Magnetization steps of spins 1/2 on a polyhedron of 8 triangles, 3 quadrilaterals and 6 pentagons

All 18 sites have spin s = 1/2. H = Σ J Sᵢ·Sⱼ over 33 bonds:
J = 1 on the path 1–2–…–18, 1–5, 1–6, 2–9, 2–12, 3–9, 3–11, 4–7, 5–7, 6–8, 10–12, 10–15, 11–18, 13–17, 14–16, 14–17, 16–18
Bound the lowest energy E(S) of each total spin. With M the total Sᶻ, which M are provably the ground state's in H − hM?

Bounds on E(S) are rounded outwards (lower ones down, upper ones up), and the largest ε is rounded up. Gaps, steps and percentages come from the printed numbers.

The polarized state has E(9) = 33×0.25 = 8.25. A magnon Σ uᵢS⁻ᵢ lowers this by ε if εuᵢ = Σⱼ J sⱼ(uᵢ − uⱼ). Here Σⱼ J sⱼ is 1.5 on {1,4,8,13,15,18} and 2 on {2,3,5,6,7,9,10,11,12,14,16,17}, which leads to ε(ε² − 3ε + 3/2)(ε³ − 4ε² + 4ε − 1/2)(ε³ − 6ε² + (45/4)ε − 51/8)²(ε³ − 7ε² + (61/4)ε − 79/8)² = 0. The largest ε is the top root of ε³ − 7ε² + (61/4)ε − 79/8, just under 3.1887 (2-fold). Magnons are bosons whose hard cores and SᶻSᶻ repulsion (J > 0) only raise the energy, so E(9 − k) ≥ 8.25 − 3.1887k, and ε is the saturation field.

For S = 2, split H − 0.3M into solvable pieces and their symmetry images, whose minima add up to a lower bound. S(A) sums the spins on the sites A, and a ⊗ b → c gives the sizes of two spins and of their sum. M′ is a piece's own M:
  0.3 S₁·S₂ − 0.3M′ is least at 1/2 ⊗ 1/2 → 0: 0.3×(−0.75) − 0.3×0 = −0.225; likewise S₃·S₄, S₈·S₉, S₁₀·S₁₅, S₁₁·S₁₈ and S₁₂·S₁₃
  0.2 S₁·S(2,5,6) is least at 1/2 ⊗ 3/2 → 1: 0.2×(−1.25) = −0.25 [6 images]
  0.5 S₂·S(1,3,9,12) is least at 1/2 ⊗ 2 → 3/2: 0.5×(−1.5) = −0.75 [6 images]
  0.4 S(1,5,6)² is least at spin 1/2: 0.4×0.75 = 0.3; likewise S(4,5,7)², S(6,7,8)², S(13,14,17)², S(14,15,16)² and S(16,17,18)²
  0.1 S(5,6,7)² − 0.3M′ is least at spin 1/2: 0.1×0.75 − 0.3×(1/2) = −0.075; likewise S(14,16,17)²
Bonds in several pieces get their full J: 0.5 + 0.3 + 0.2 = 1 on 1–2; 0.8 + 0.2 = 1 on 1–5, 5–6; 2×0.5 = 1 on 2–3, 2–12 (and bonds equivalent by symmetry). The pieces' fields total 0.3 on every site. Subtract the squares' s(s+1) terms, 5.85. The sum is −6×0.225 − 6×0.25 − 6×0.75 + 6×0.3 − 2×0.075 − 5.85 = −11.55, so at M = S, E(S) ≥ −11.55 + 0.3S.

A moment bound minimizes ⟨H⟩ requiring only ⟨O†O⟩ ≥ 0 for spin polynomials O of a given degree, and that S² acts as S(S+1) in the moments used. From degree 2 it also uses two facts about a sector's lowest state: ⟨[H, Sᵢ·Sⱼ×Sₖ]⟩ = 0, and ⟨[O, [H, O]]⟩ ≥ 0 for O = Σ c Sᵢ·Sⱼ. At S = 2 the sizes are 21 (<0.1 s) and 867 (3 s) moments. Certified bounds on E(S), with the pieces retuned for each S:
S | multiplets | magnons ≥ | pieces ≥ | degree 1 ≥ | degree 2 ≥ | trial ≤
8 | 17 | 5.061 | 4.750 | −4.128 | 4.975 | 5.062
7 | 135 | 1.872 | 1.250 | −6.767 | 1.876 | 2.229
6 | 663 | −1.317 | −1.750 | −9.060 | −0.944 | −0.464
5 | 2244 | −4.505 | −4.750 | −11.011 | −3.395 | −2.863
4 | 5508 | −7.694 | −7.500 | −12.619 | −5.428 | −4.834
3 | 9996 | −10.883 | −9.750 | −13.890 | −7.039 | −6.487
2 | 13,260 | −14.071 | −10.950 | −14.829 | −8.210 | −7.704
1 | 11,934 | −17.260 | −11.250 | −15.446 | −8.870 | −8.425
0 | 4862 | −20.449 | −11.250 | −15.751 | −9.059 | −8.724

Relative to the spectrum's width, about 8.25 + 8.724 = 16.974, the worst gaps to the trial energies are 69% for magnons (at S = 0), 19% for pieces (at S = 3), 54% for degree 1 (at S = 8) and 3.5% for degree 2 (at S = 4).

M = S is lowest wherever its trial energy − hS is below the lower bound − hS′ of every other spin S′. That proves these steps below saturation:
  M = 8 between h = 5.062 − 1.876 = 3.186 and 8.25 − 5.062 = 3.188
This, at 8/9 of the full M, spans 0.063% of the saturation field. The table leaves M = 0, 1, 2, 3, 4, 5, 6 and 7 undecided.